The mixture A₅BC in a three-dimensional trap, with Gaussian forces

Five bosons A of mass 1, one particle B of mass 3 and one particle C of mass 1 move in ℝ³, each with p²/2m + ½mx² (ħ = ω = 1). A pair at distance r has V = 0.2 exp(−r²/2.25) for AA, V = 0.4 exp(−r²/2.25) for AB, V = 0.4 exp(−r²/2.25) for AC and V = 0.8 exp(−r²/2.25) for BC. E is the ground-state energy.

Bounds, including those on the pairs' levels, are rounded outwards (lower ones down, upper ones up); a tiny safety margin can shift even round values. The gap and percentages come from the printed numbers.

The total mass is 5 + 3 + 1 = 9. Post's identity makes H − 3/2 a sum of pair terms ½wp² + ½kr² + V, with k = mm′/9 and w = (m + m′)²/(9mm′). Bazley's projection certifies their levels.
pair | number | k | w | √(wk) | first order | level ≥
AA | 10 | 1/9 | 4/9 | 0.2222 | 0.3333 + 0.0770 | 0.4051
AB | 5 | 1/3 | 16/27 | 0.44444 | 0.6667 + 0.1990 | 0.8551
AC | 5 | 1/9 | 4/9 | 0.2222 | 0.3333 + 0.1541 | 0.4666
BC | 1 | 1/3 | 16/27 | 0.44444 | 0.6667 + 0.3980 | 1.0213
So E ≥ 1.5 + 10 × 0.4051 + 5 × 0.8551 + 5 × 0.4666 + 1.0213 = 13.1808.

The internal kinetic energy of A₅ can be reshared, since any normalized mix of pᵢ − P/N, pⱼ − P′/N′ and two species' relative momentum is conjugate to r, with P and P′ their total momenta. A share s from N bosons of total mass M gives like pairs w = 4s/M, and n unlike pairs √w = Σ√(s(N − 1)²/Mn) + √((M + M′)²/9MM′n). A gives 0.57 (was 5/9) to AA, 0.34 (was 1/3) to AB and 0.09 (was 1/9) to AC (0.37 s to optimize).
pair | w, rounded down | √(wk) | first order | level ≥
AA | 0.57 × 4/5 ≥ 0.45600 | 0.22509 | 0.3376 + 0.0763 | 0.4088
AB | [√(0.34 × 16/25) + √(64/675)]² ≥ 0.59968 | 0.44709 | 0.6706 + 0.1984 | 0.8585
AC | [√(0.09 × 16/25) + √(4/25)]² ≥ 0.40959 | 0.2133 | 0.3200 + 0.1585 | 0.4566
BC | 16/27 ≥ 0.59259 | 0.44444 | 0.6667 + 0.3980 | 1.0213
Now E ≥ 1.5 + 10 × 0.4088 + 5 × 0.8585 + 5 × 0.4566 + 1.0213 = 13.1848.

From above take exp(−½Σar²), with a = 0.095 for AA, 0.28 for AB, 0.081 for AC and 0.24 for BC. A pair has ⟨r²⟩ = (3/2)R and ⟨exp(−r²/2.25)⟩ = (1 + R/2.25)^(−3/2), where R is its resistance in a network of conductances a. Modes within A have stiffness 5 × 0.095 + 1 × 0.28 + 1 × 0.081 = 0.836. Energies are rounded up.
pair | R | (3/4)a(1/m + 1/m′) | (3/4)kR | ⟨V⟩ | all such pairs
AA | 2/0.836 ≈ 2.39234 | 0.14250 | 0.19937 | 0.06749 | 4.09360
AB | (4/5)/0.836 + 1/1.5507 ≈ 1.60181 | 0.28000 | 0.40046 | 0.17859 | 4.29525
AC | (4/5)/0.836 + 1/0.6099 ≈ 2.5966 | 0.12150 | 0.21639 | 0.12653 | 2.32210
BC | 1/0.554127 ≈ 1.80464 | 0.24000 | 0.45116 | 0.33071 | 1.02187
With the centre of mass, E ≤ 13.2329.

So 13.1848 ≤ E ≤ 13.2329. The gap 0.0481 is 1.9% of the trial state's Σ|⟨V⟩| = 2.53, and resharing closed 8% of Post's. Gaussians of the unrounded widths overshoot the reshared levels by totals of 0.0102 for AA, 0.0067 for AB, 0.0231 for AC and 0.0068 for BC, leaving 0.0013 for the trial state's extra kinetic energy and rounding.

Changing only AB gives:
V for AB | A's share to AB | Post | reshared | upper
−0.4 exp(−r²/2.25) | 0.5 | 11.194 | 11.277 | 11.336
0.2 exp(−r²/2.25) | 0.38 | 12.722 | 12.732 | 12.778
0.8 exp(−r²/2.25) | 0.26 | 14.011 | 14.029 | 14.103